Be₆He²⁵⁺ as a centred hexagon: a two-sided bound from Temple's inequality, with the next level bounded by Sturmians

An electron moves around these fixed nuclei, with positions (x, y, z) in bohr:
  1: charge 2 at (0, 0, 0)
  2: charge 4 at (0.36, 0, 0)
  3: charge 4 at (0.18, 0.312, 0)
  4: charge 4 at (−0.18, 0.312, 0)
  5: charge 4 at (−0.36, 0, 0)
  6: charge 4 at (−0.18, −0.312, 0)
  7: charge 4 at (0.18, −0.312, 0)
E is the ground-state energy. In atomic units, without the constant repulsion between the nuclei, H = −∇²/2 + V, where V is the sum over the nuclei of −(charge)/(distance from the nucleus). Write Δ for ∇².
A variational calculation with many Gaussians gives E ≈ −63.16 (computed). It guides the search, but the proof does not rely on it. The task is to bound E from both sides, without a basis set. Proved bounds are rounded outwards at each step, and the window comes from the printed bounds.

Let E₁ be the next level among states that are even in x, y and z, as the lowest one is. On these states (H − E)(H − E₁) ≥ 0, as no level lies between. For a trial state with mean ⟨H⟩ < E₁ and variance σ² = ⟨H²⟩ − ⟨H⟩², that gives
  ⟨H⟩ − σ²/(E₁ − ⟨H⟩) ≤ E ≤ ⟨H⟩ (Temple's inequality).
E₁ may be replaced by a proved lower bound that is still above ⟨H⟩, but not by a variational estimate, which is too high. So first bound E₁ from below.

Let T = (k² − ∇²)/2. By the Birman–Schwinger principle, H has as many levels below −k²/2 as −kT⁻¹V has eigenvalues above k. For one nucleus of charge Z, that operator's eigenvalues are Z/n, and its eigenfunctions are the Sturmians of shell n, which are hydrogen-like orbitals that all have the exponent k. Keep the shells n ≤ N on each nucleus, and raise its other eigenvalues to Z/(N + 1). In the inner product ⟨f|T|g⟩, that gives
  −kT⁻¹V ≤ C + F,
where the number C is the sum of Z/(N + 1) over the nuclei, and F is the sum of Z(1/n − 1/(N + 1)) times the projection on each shell that is kept. F has finite rank, so its eigenvalues are those of a small matrix of the Sturmians' overlaps. These are polynomials times exponentials, such as (1 + kR) exp(−kR) for two 1s Sturmians a distance R apart. If C plus F's second largest eigenvalue on these states is at most k, then E₁ ≥ −k²/2. Each step tries one more shell on each group of nuclei, up to N = 3, and keeps the best if it gains enough. Here are the smallest such k, rounded up, as shells are added, where N is listed for the groups of nuclei {1} and {2, 3, 4, 5, 6, 7}:
  N | size of the matrix | C | k | F's two largest eigenvalues | −k²/2, rounded down
  1, 1 | 3 | 13.000 | 15 | 2.128, 1.941 | −112.5
  2, 1 | 4 | 12.667 | 14.7 | 2.170, 1.935 | −108.1
  1, 2 | 8 | 9.000 | 11.6 | 3.454, 2.574 | −67.3 (kept)
  2, 2 | 9 | 8.667 | 11.3 | 3.696, 2.569 | −63.9
  1, 3 | 18 | 7.000 | 10.2 | 5.256, 3.124 | −52.1 (kept)
  2, 3 | 19 | 6.667 | 9.8 | 5.776, 3.126 | −48.1 (kept)
  3, 3 | 22 | 6.500 | 9.72 | 5.992, 3.216 | −47.3 (kept)
At k = 9.72, the condition was verified in interval arithmetic, which proves E₁ ≥ −47.3.

Terms that are alike share a coefficient, and are written as sums:
  Σ is over all the nuclei
  Σ_A is over nucleus 1
  Σ_B is over nuclei 2, 3, 4, 5, 6 and 7
  Σ_K is over the pairs (1, 2), (1, 3), (1, 4), (1, 5), (1, 6) and (1, 7), 0.36 apart
  Σ_L is over the pairs (2, 3), (2, 7), (3, 4), (4, 5), (5, 6) and (6, 7), 0.36 apart
  Σ_T is over the triples (1, 2, 3), (1, 2, 7), (1, 3, 4), (1, 4, 5), (1, 5, 6) and (1, 6, 7)
Inside a sum, a, b and d are the electron's distances from the first, second and third nucleus. So |∇a| = 1 and Δa = 2/a, and c = ∇a·∇b is the cosine of the angle between the directions to the two nuclei. Also r² = x² + y² + z².

Now take ψ = P, with P a combination of Slater-like functions, so that Hψ = VP − ΔP/2. The variance is the mean square of Hψ/ψ − ⟨H⟩, the deviation of the local energy. The tables of regions show where that is large, but do not steer the search. Each round scans a fixed list of functions, with exponents and constants sized from the variational calculation, skipping any that are nearly combinations of those in use. Of the candidates that do not raise ⟨H⟩ too far, it keeps the one that gives the least σ². The others shown are sampled afterwards, favouring a low σ² or ⟨H⟩ but leaving out near-ties with the one kept. These rounds are only computed, and the last state is then treated rigorously.

Using the computed E, draw an exponent at random near 0.9√(−2E), and round it. Start with equal orbitals on all the nuclei, P = Σ(exp(−10a)).
Then ⟨H⟩ ≈ −56.2 and σ² ≈ 2000. Temple's correction is about 2000/8.9 ≈ 220.

Round 1. The variance comes from these regions:
  region | probability | share of σ² | mean deviation there
  within 0.1 of nucleus 1 | 4% | 19% | 45
  within 0.1 of nucleus 2, 3, 4, 5, 6 or 7 | 20% | 69% | 46
  elsewhere | 76% | 12% | −15
Some of the candidates have these Laplacians:
  f = exp(−10√(0.2 + r²)), Δf = (100r²/(0.2 + r²) + 10r²/((0.2 + r²)√(0.2 + r²)) − 30/√(0.2 + r²)) exp(−10√(0.2 + r²)).
  f = Σ_K(exp(−7.5a − 7.5b)), Δf = Σ_K((−15/a − 15/b + 112.5(1 + c)) exp(−7.5a − 7.5b)).
  f = Σ_A(a³ exp(−10a)), Δf = Σ_A((12a − 80a² + 100a³) exp(−10a)).
  f = Σ_L((a + b) exp(−5a − 5b)), Δf = Σ_L((2/a + 2/b − 40 − 10a/b − 10b/a + 50a + 50b − 20c + 50ac + 50bc) exp(−5a − 5b)).
  f = r² exp(−10√(0.05 + r²)), Δf = (6 + 100r⁴/(0.05 + r²) + 10r⁴/((0.05 + r²)√(0.05 + r²)) − 70r²/√(0.05 + r²)) exp(−10√(0.05 + r²)).
With the coefficients that minimize σ² for each of the 81 candidates, the results include:
  function | its coefficient | ⟨H⟩ | σ²
  exp(−10√(0.2 + r²)) | 290 | −62.23 | 46.2
  Σ_K(exp(−7.5a − 7.5b)) | 13 | −56.19 | 1550
  Σ_T((a + b + d) exp(−3.4a − 3.4b − 3.4d)) | 15 | −62.94 | 21.0
  Σ_A(a³ exp(−10a)) | 700 | −56.12 | 218
  Σ_L((a + b) exp(−5a − 5b)) | 19 | −61.28 | 54.0
  r² exp(−10√(0.05 + r²)) | 430 | −58.65 | 194
Keep Σ_T((a + b + d) exp(−3.4a − 3.4b − 3.4d)). Rounded, P = Σ(exp(−10a)) + 15 Σ_T((a + b + d) exp(−3.4a − 3.4b − 3.4d)).
Then ⟨H⟩ ≈ −62.9 and σ² ≈ 21. Temple's correction is about 21/16 ≈ 1.3.

Round 2. The variance comes from these regions:
  region | probability | share of σ² | mean deviation there
  within 0.1 of nucleus 1 | 4% | 42% | 8
  within 0.1 of nucleus 2, 3, 4, 5, 6 or 7 | 7% | 19% | −6
  in between | 88% | 38% | 0.1
  over 0.5 from every nucleus | 1% | 1% | 6
Some of the candidates have these Laplacians:
  f = exp(−15√(0.05 + r²)), Δf = (225r²/(0.05 + r²) + 15r²/((0.05 + r²)√(0.05 + r²)) − 45/√(0.05 + r²)) exp(−15√(0.05 + r²)).
  f = Σ_K(exp(−2a − 8b)), Δf = Σ_K((−4/a − 16/b + 68 + 32c) exp(−2a − 8b)).
  f = Σ_K((a + b) exp(−5a − 5b)), Δf = Σ_K((2/a + 2/b − 40 − 10a/b − 10b/a + 50a + 50b − 20c + 50ac + 50bc) exp(−5a − 5b)).
With the coefficients that minimize σ² for each of the 80 candidates, the results include:
  function | its coefficient | ⟨H⟩ | σ²
  exp(−15√(0.05 + r²)) | −12 | −62.942 | 20.1
  Σ_K(exp(−2a − 8b)) | −24 | −63.092 | 2.66
  Σ_K((a + b) exp(−5a − 5b)) | −19 | −62.906 | 13.5
  Σ_L(exp(−10b)/(0.3 + a) + exp(−10a)/(0.3 + b)) | −3.4 | −63.028 | 6.77
Keep Σ_K(exp(−2a − 8b)). Rounded, P = Σ(exp(−10a)) − 80 Σ_T((a + b + d) exp(−3.4a − 3.4b − 3.4d)) − 24 Σ_K(exp(−2a − 8b)).
Then ⟨H⟩ ≈ −63.09 and σ² ≈ 2.7. Temple's correction is about 2.7/16 ≈ 0.17.

Round 3. The variance comes from these regions:
  region | probability | share of σ² | mean deviation there
  within 0.1 of nucleus 1 | 4% | 6% | −1.4
  within 0.1 of nucleus 2, 3, 4, 5, 6 or 7 | 8% | 5% | −0.2
  in between | 87% | 85% | within ±0.05
  over 0.5 from every nucleus | 1% | 4% | 4.6
Some of the candidates have these Laplacians:
  f = Σ_K(exp(−10b)/(1 + a)), Δf = Σ_K((−20/(b(1 + a)) + 100/(1 + a) − 2/(a(1 + a)²) + 20c/(1 + a)² + 2/(1 + a)³) exp(−10b)).
  f = r² exp(−10√(0.2 + r²)), Δf = (6 + 100r⁴/(0.2 + r²) + 10r⁴/((0.2 + r²)√(0.2 + r²)) − 70r²/√(0.2 + r²)) exp(−10√(0.2 + r²)).
  f = Σ_L((a + b)² exp(−5a − 5b)), Δf = Σ_L((4(a + b)/a − 10(a + b)²/a + 4(a + b)/b − 10(a + b)²/b + 4(1 + c) − 40(1 + c)(a + b) + 50(1 + c)(a + b)²) exp(−5a − 5b)).
  f = Σ_B(exp(−10a)), Δf = Σ_B((100 − 20/a) exp(−10a)).
With the coefficients that minimize σ² for each of the 79 candidates, the results include:
  function | its coefficient | ⟨H⟩ | σ²
  Σ_K(exp(−10b)/(1 + a)) | 95 | −63.1114 | 1.95
  r² exp(−10√(0.2 + r²)) | 1600 | −63.1488 | 0.997
  Σ_T(abd exp(−3.4a − 3.4b − 3.4d)) | 79 | −63.1517 | 0.711
  Σ_L((a + b)² exp(−5a − 5b)) | 20 | −63.1501 | 0.627
  Σ_B(exp(−10a)) | 44 | −63.1181 | 1.90
Keep Σ_L((a + b)² exp(−5a − 5b)). Rounded, P = Σ(exp(−10a)) − 63 Σ_T((a + b + d) exp(−3.4a − 3.4b − 3.4d)) − 15.5 Σ_K(exp(−2a − 8b)) + 20 Σ_L((a + b)² exp(−5a − 5b)).
Then ⟨H⟩ ≈ −63.150 and σ² ≈ 0.63. Temple's correction is about 0.63/16 ≈ 0.039.

Round 4. The variance comes from these regions:
  region | probability | share of σ² | mean deviation there
  within 0.1 of nucleus 1 | 4% | 9% | 0.5
  within 0.1 of nucleus 2, 3, 4, 5, 6 or 7 | 8% | 13% | −0.1
  in between | 88% | 75% | within ±0.05
  over 0.5 from every nucleus | under 0.5% | 3% | −0.2
Some of the candidates have these Laplacians:
  f = Σ_A(a exp(−10a)), Δf = Σ_A((2/a − 40 + 100a) exp(−10a)).
  f = Σ_A(a² exp(−10a)), Δf = Σ_A((6 − 60a + 100a²) exp(−10a)).
  f = z² exp(−10√(0.2 + r²))/(0.2 + r²), Δf = (2/(0.2 + r²) − 70z²/((0.2 + r²)√(0.2 + r²)) − 14z²/(0.2 + r²)² + 100r²z²/(0.2 + r²)² + 50r²z²/((0.2 + r²)²√(0.2 + r²)) + 8r²z²/(0.2 + r²)³) exp(−10√(0.2 + r²)).
  f = Σ_K((a + b)² exp(−5a − 5b)), Δf = Σ_K((4(a + b)/a − 10(a + b)²/a + 4(a + b)/b − 10(a + b)²/b + 4(1 + c) − 40(1 + c)(a + b) + 50(1 + c)(a + b)²) exp(−5a − 5b)).
  f = Σ_K(exp(−5a − 5b)), Δf = Σ_K((−10/a − 10/b + 50 + 50c) exp(−5a − 5b)).
With the coefficients that minimize σ² for each of the 77 candidates, the results include:
  function | its coefficient | ⟨H⟩ | σ²
  Σ_A(a exp(−10a)) | 4.4 | −63.1511 | 0.553
  Σ_A(a² exp(−10a)) | no gain (meaning under about 1%)
  Σ_T(exp(−3.4a − 3.4b − 3.4d)) | −4.5 | −63.1538 | 0.436
  z² exp(−10√(0.2 + r²))/(0.2 + r²) | 200 | −63.1543 | 0.483
  Σ_K((a + b)² exp(−5a − 5b)) | 10 | −63.1550 | 0.454
  Σ_K(exp(−5a − 5b)) | −1.0 | −63.1518 | 0.567
Keep Σ_T(exp(−3.4a − 3.4b − 3.4d)). Rounded, P = Σ(exp(−10a)) − 50 Σ_T((a + b + d) exp(−3.4a − 3.4b − 3.4d)) − 14 Σ_K(exp(−2a − 8b)) + 13 Σ_L((a + b)² exp(−5a − 5b)) − 5 Σ_T(exp(−3.4a − 3.4b − 3.4d)).
Then ⟨H⟩ ≈ −63.154 and σ² ≈ 0.44. Temple's correction is about 0.44/16 ≈ 0.028.

Round 5. The variance comes from these regions:
  region | probability | share of σ² | mean deviation there
  within 0.1 of nucleus 1 | 4% | 12% | 1.0
  within 0.1 of nucleus 2, 3, 4, 5, 6 or 7 | 9% | 33% | within ±0.05
  in between | 87% | 53% | −0.1
  over 0.5 from every nucleus | under 0.5% | 2% | 0.5
Some of the candidates have these Laplacians:
  f = Σ_K((b − a) exp(−10b)), Δf = Σ_K((−2/a + 2/b − 40 + 20a/b − 100a + 100b + 20c) exp(−10b)).
  f = Σ_K(exp(−5a − 10b)), Δf = Σ_K((−10/a − 20/b + 125 + 100c) exp(−5a − 10b)).
  f = Σ_L(exp(−7.5a − 7.5b)), Δf = Σ_L((−15/a − 15/b + 112.5(1 + c)) exp(−7.5a − 7.5b)).
  f = Σ_K(a² exp(−10b)), Δf = Σ_K((6 − 20a²/b + 100a² − 40ac) exp(−10b)).
  f = Σ_L(exp(−5a − 5b)/(a + b)), Δf = Σ_L((−10/(a(a + b)) − 10/(b(a + b)) + 50(1 + c)/(a + b) − 2/(a(a + b)²) − 2/(b(a + b)²) + 20(1 + c)/(a + b)² + 4(1 + c)/(a + b)³) exp(−5a − 5b)).
With the coefficients that minimize σ² for each of the 76 candidates, the results include:
  function | its coefficient | ⟨H⟩ | σ²
  Σ_K((b − a) exp(−10b)) | 0.80 | −63.1536 | 0.404
  Σ_K(exp(−5a − 10b)) | 8.0 | −63.1560 | 0.215
  Σ_L(exp(−7.5a − 7.5b)) | −1.8 | −63.1540 | 0.419
  Σ_K(a² exp(−10b)) | −3.0 | −63.1559 | 0.263
  Σ_L(exp(−5a − 5b)/(a + b)) | −0.21 | −63.1540 | 0.424
  Σ_K(exp(−7.5a − 7.5b)) | −17 | −63.1564 | 0.184
Keep Σ_K(exp(−7.5a − 7.5b)). Rounded, P = Σ(exp(−10a)) + 60 Σ_T((a + b + d) exp(−3.4a − 3.4b − 3.4d)) + 15.8 Σ_K(exp(−2a − 8b)) − 12 Σ_L((a + b)² exp(−5a − 5b)) + 31 Σ_T(exp(−3.4a − 3.4b − 3.4d)) − 17 Σ_K(exp(−7.5a − 7.5b)).
Then ⟨H⟩ ≈ −63.157 and σ² ≈ 0.19. Temple's correction is about 0.19/16 ≈ 0.012.
One more round still finds a gain, but only five rounds were planned, so stop here.

For the last state kept, integration with interval arithmetic on boxes, with separate bounds at the nuclei and far away, gives −63.1576 ≤ ⟨H⟩ ≤ −63.1555 and σ² ≤ 0.189. Temple's correction is at most 0.189/15.8 ≤ 0.0120, which proves −63.1696 ≤ E ≤ −63.1555, a window of 0.014.